Density-matrix bounds for fumaronitrile (C₄H₂N₂) as it twists about C2–C3, (6e, 6o)

The model geometry is planar C2h, with these bond lengths in Å: C1–N1, C4–N2 1.15; C1–C2, C3–C4 1.41; C2–C3 1.34; C2–H1, C3–H2 1.08. Angles: N1–C1–C2 180°, C3–C4–N2 180°, C1–C2–C3 122°, H1–C2–C3 122°. Dihedral: C1–C2–C3–C4 180°. From there the two halves turn rigidly about C2–C3, until the dihedral C1–C2–C3–C4 is θ = 0°, 30°, 60°, 90°, 120°, 150° and 180°. At each point H is the Coulomb Hamiltonian of 6 electrons in the 6 natural orbitals of a ¹A CASSCF/6-31G solution, with 17 inner orbitals (9 a, 8 b) kept full. This finite model is defined by its integrals in double precision, and its lower bounds say nothing about the continuum.

Orbitals at 180° (C2 labels; main atomic weights):
1 (a): π(C–N, C–C); C1/C4 2p 42%, N 2p 29%
2 (b): π(C–N); C1/C4 2p 50%, N 2p 47%
3 (a): π(C2–C3); C2/C3 2p 66%, N 2p 28%
4 (b): π*(C2–C3); C2/C3 2p 61%, N 2p 28%
5 (a): π*(C–N); C1/C4 2p 53%, N 2p 43%
6 (b): π*(C–N, C–C); C1/C4 2p 40%, C2/C3 2p 36%

E(θ) is H's lowest singlet eigenvalue, in millihartree (mEh) from −261.373 hartree. The correlation energy will mean its depth below the restricted Hartree–Fock solution of H that is reached from Φ, the closed-shell determinant of these orbitals with most weight in that state. How do the lower bounds hold up along this path, and do MP2 or coupled cluster fall below them?

Energy bounds are rounded outwards (lower ones down, upper ones up), and MP2, CCSD and CCSD(T) energies towards E. The bounds' gaps, and the percentages that follow, come from the printed numbers.

⟨H⟩ is linear in the one- and two-electron density matrices (the moments), so its minimum under conditions that every state obeys is a lower bound, here certified in interval arithmetic. The minimizing moments are called the optimum. With annihilators a, occupations n = a†a and their total N, ⟨B†B⟩ ≥ 0 for any linear combination B of monomials aa (D), a†a† (Q) or a†a (G). For aaa (T1) or a†aa (T2), the three-electron terms cancel in ⟨B†B + BB†⟩ ≥ 0. The moments are spin-invariant, and obey the sum rules ⟨X(N − 6)⟩ = ⟨XS_z⟩ = 0 for X = 1 or a†a.

Full CI gives the trial state Ψ (¹A), which is numerically exact, so the gaps below are the lower bounds' own slack.
θ | natural occupations | weight of Φ | correlation energy | E ≤
0° | 1.94 1.93 1.88 0.13 0.06 0.05 | 0.88 | 93.7 | −90.965
30° | 1.94 1.93 1.86 0.15 0.06 0.05 | 0.87 | 96.0 | −74.029
60° | 1.94 1.93 1.74 0.26 0.07 0.06 | 0.81 | 107 | −27.962
90° | 1.93 1.93 1.00 1.00 0.07 0.07 | 0.45 | 168 | 11.033
120° | 1.94 1.93 1.74 0.26 0.07 0.06 | 0.81 | 107 | −29.056
150° | 1.94 1.93 1.86 0.15 0.06 0.05 | 0.87 | 95.9 | −76.089
180° | 1.94 1.93 1.88 0.13 0.06 0.05 | 0.88 | 93.6 | −93.397

Lower bounds, with each gap as a share of the correlation energy:
θ | DQ | DQG | DQG+T1 | DQG+T1+T2
0° | −308 (232%) | −94.58 (3.9%) | −91.427 (0.49%) | −90.996 (0.033%)
30° | −312 (248%) | −77.93 (4.1%) | −74.528 (0.52%) | −74.063 (0.035%)
60° | −319 (272%) | −32.83 (4.5%) | −28.566 (0.56%) | −28.001 (0.036%)
90° | −317 (195%) | 6.09 (2.9%) | 10.666 (0.22%) | 11.021 (0.0071%)
120° | −330 (281%) | −33.75 (4.4%) | −29.592 (0.50%) | −29.088 (0.030%)
150° | −345 (280%) | −79.93 (4.0%) | −76.552 (0.48%) | −76.119 (0.031%)
180° | −351 (275%) | −97.00 (3.8%) | −93.840 (0.47%) | −93.427 (0.032%)
mean seconds | 0.06 | 0.1 | 0.2 | 0.9

Next is the DQG optimum, uncertified. An eigenvalue is the least value of a condition's mean square over B with coefficients of norm 1 (– if above −10⁻⁵).
θ | DQG gap | largest difference from Ψ's occupations | T1 eigenvalue | T2 eigenvalue | gap closed by T1
0° | 3.615 | 0.0056 | −0.0080 | −0.011 | 87%
30° | 3.901 | 0.0061 | −0.0084 | −0.011 | 87%
60° | 4.868 | 0.0068 | −0.0099 | −0.014 | 88%
90° | 4.943 | 0.0039 | −0.012 | −0.024 | 93%
120° | 4.694 | 0.0063 | −0.011 | −0.014 | 89%
150° | 3.841 | 0.0061 | −0.0086 | −0.012 | 88%
180° | 3.603 | 0.0058 | −0.0083 | −0.011 | 88%

At 90°, where the DQG gap is largest in mEh, Ψ has the leading weights |222000⟩ 0.453, |220200⟩ 0.452, |211110⟩ 0.022 (digits are occupations of that point's natural orbitals, in order). The DQG optimum violates T2, for example on orbitals 4 [nonbonding] and 5, 6 [π*(C–N, C–C)]. Take B₁ = a†₆↓a₅↑a₄↑ and B₂ = a†₅↓a₆↑a₄↑ (braces are anticommutators).
rounded mean of | Ψ | DQG
{B₁†, B₁} = n₄↑n₅↑(1−n₆↓) + (1−n₄↑)(1−n₅↑)n₆↓ = n₆↓ + n₄↑n₅↑ − n₄↑n₆↓ − n₅↑n₆↓ | 0.015 | 0.012
{B₂†, B₂} = n₄↑(1−n₅↓)n₆↑ + (1−n₄↑)n₅↓(1−n₆↑) | 0.015 | 0.003
{B₁†, B₂} = −[n₄↑ + (1−n₄↑)]a†₅↑a†₅↓a₆↓a₆↑ = −a†₅↑a†₅↓a₆↓a₆↑ | −0.010 | −0.014
In the last column the cross term's size exceeds the Cauchy–Schwarz limit √(0.012×0.003) = 0.006. For B = B₁ + B₂, ⟨B†B + BB†⟩ = 0.012 + 0.003 − 2×0.014 = −0.013, against 0.010 in Ψ. Alone, this 2×2 block gives E ≥ 6.25, closing 3.2% of the gap.

That optimum also violates T1, for example on orbitals 1, 2 [π(C–N)], 4 [nonbonding] and 5, 6 [π*(C–N, C–C)]. Take B₁ = a₅↑a₄↑a₁↑ and B₂ = a₆↑a₄↑a₂↑.
rounded mean of | Ψ | DQG
{B₁†, B₁} = n₁↑n₄↑n₅↑ + (1−n₁↑)(1−n₄↑)(1−n₅↑) = 1 − n₁↑ − n₄↑ − n₅↑ + n₁↑n₄↑ + n₁↑n₅↑ + n₄↑n₅↑ | 0.0146 | 0.0156
{B₂†, B₂} = n₂↑n₄↑n₆↑ + (1−n₂↑)(1−n₄↑)(1−n₆↑) | 0.0152 | 0.0058
{B₁†, B₂} = [n₄↑ + (1−n₄↑)]a†₁↑a†₅↑a₆↑a₂↑ = a†₁↑a†₅↑a₆↑a₂↑ | 0.0147 | 0.0147
In the last column the cross term's size exceeds the Cauchy–Schwarz limit √(0.0156×0.0058) = 0.0095. For B = B₁ − B₂, ⟨B†B + BB†⟩ = 0.0156 + 0.0058 − 2×0.0147 = −0.0080, against 0.0004 in Ψ. Alone, this 2×2 block gives E ≥ 6.15, closing 1.2% of the gap.

At 180°, Ψ has the leading weights |222000⟩ 0.882, |220200⟩ 0.034, |121101⟩ 0.016. The DQG optimum violates T1, for example on orbitals 1 [π(C–N, C–C)], 2 [π(C–N)], 3 [π(C2–C3)], 5 [π*(C–N)] and 6 [π*(C–N, C–C)]. Take B₁ = a₅↑a₃↑a₁↑ and B₂ = a₆↑a₃↑a₂↑.
rounded mean of | Ψ | DQG
{B₁†, B₁} = n₁↑n₃↑n₅↑ + (1−n₁↑)(1−n₃↑)(1−n₅↑) = 1 − n₁↑ − n₃↑ − n₅↑ + n₁↑n₃↑ + n₁↑n₅↑ + n₃↑n₅↑ | 0.0138 | 0.0096
{B₂†, B₂} = n₂↑n₃↑n₆↑ + (1−n₂↑)(1−n₃↑)(1−n₆↑) | 0.0080 | 0.0045
{B₁†, B₂} = [n₃↑ + (1−n₃↑)]a†₁↑a†₅↑a₆↑a₂↑ = a†₁↑a†₅↑a₆↑a₂↑ | 0.0090 | 0.0095
In the last column the cross term's size exceeds the Cauchy–Schwarz limit √(0.0096×0.0045) = 0.0066. For B = B₁ − B₂, ⟨B†B + BB†⟩ = 0.0096 + 0.0045 − 2×0.0095 = −0.0049, against 0.0038 in Ψ. Alone, this 2×2 block gives E ≥ −96.96, closing 1.1% of the gap.

That optimum also violates T2, for example on orbitals 4 [π*(C2–C3)], 5 [π*(C–N)] and 6 [π*(C–N, C–C)]. Take B₁ = a†₅↓a₆↑a₄↑ and B₂ = a†₆↓a₅↑a₄↑.
rounded mean of | Ψ | DQG
{B₁†, B₁} = n₄↑(1−n₅↓)n₆↑ + (1−n₄↑)n₅↓(1−n₆↑) = n₅↓ − n₄↑n₅↓ + n₄↑n₆↑ − n₅↓n₆↑ | 0.0139 | 0.0083
{B₂†, B₂} = n₄↑n₅↑(1−n₆↓) + (1−n₄↑)(1−n₅↑)n₆↓ | 0.0073 | 0.0034
{B₁†, B₂} = −[n₄↑ + (1−n₄↑)]a†₆↑a†₆↓a₅↓a₅↑ = −a†₆↑a†₆↓a₅↓a₅↑ | −0.0073 | −0.0080
In the last column the cross term's size exceeds the Cauchy–Schwarz limit √(0.0083×0.0034) = 0.0053. For B = B₁ + B₂, ⟨B†B + BB†⟩ = 0.0083 + 0.0034 − 2×0.0080 = −0.0043, against 0.0066 in Ψ. Alone, this 2×2 block gives E ≥ −96.98, closing 0.6% of the gap.

MP2, CCSD (iterated from the CISD amplitudes) and CCSD(T) are floating-point values for the same H, on the restricted Hartree–Fock solution that Φ relaxes to. A value below a lower bound is marked with the first rung that shows it. Unmarked values lie above E.
θ | HOMO–LUMO gap (hartree) | MP2 | CCSD | CCSD(T)
0° | 0.48 | −49.4 | −90.51 | −90.844
30° | 0.46 | −30.4 | −73.54 | −73.915
60° | 0.38 | 25.7 | −27.38 | −28.007 < DQG+T1+T2
90° | 0.26 | 123.3 | 10.970 < DQG+T1+T2 | 6.8 < DQG+T1
120° | 0.38 | 24.7 | −28.49 | −29.106 < DQG+T1+T2
150° | 0.46 | −32.5 | −75.60 | −75.976
180° | 0.48 | −51.8 | −92.94 | −93.274
CCSD(T) is below this H's exact energy at 60°, 90° and 120°, at 90° by at least 11.021 − 6.8 = 4.221 mEh (2.5% of the correlation energy). CCSD is below this H's exact energy at 90°, by at least 11.021 − 10.970 = 0.051 mEh (0.030% of the correlation energy).

One point's lower bound and another's upper bound enclose E(90°) − E(180°), which the trial energies put at 104.43.
conditions | at least | at most | width over that
DQG | 6.09 − (−93.397) = 99.487 | 11.033 − (−97.00) = 108.033 | 8.2%
DQG+T1 | 10.666 − (−93.397) = 104.063 | 11.033 − (−93.840) = 104.873 | 0.78%
DQG+T1+T2 | 11.021 − (−93.397) = 104.418 | 11.033 − (−93.427) = 104.46 | 0.040%
DQG+T1 proves that 180° is the lowest of these points in this orbital space, whereas DQG cannot rule out 0°.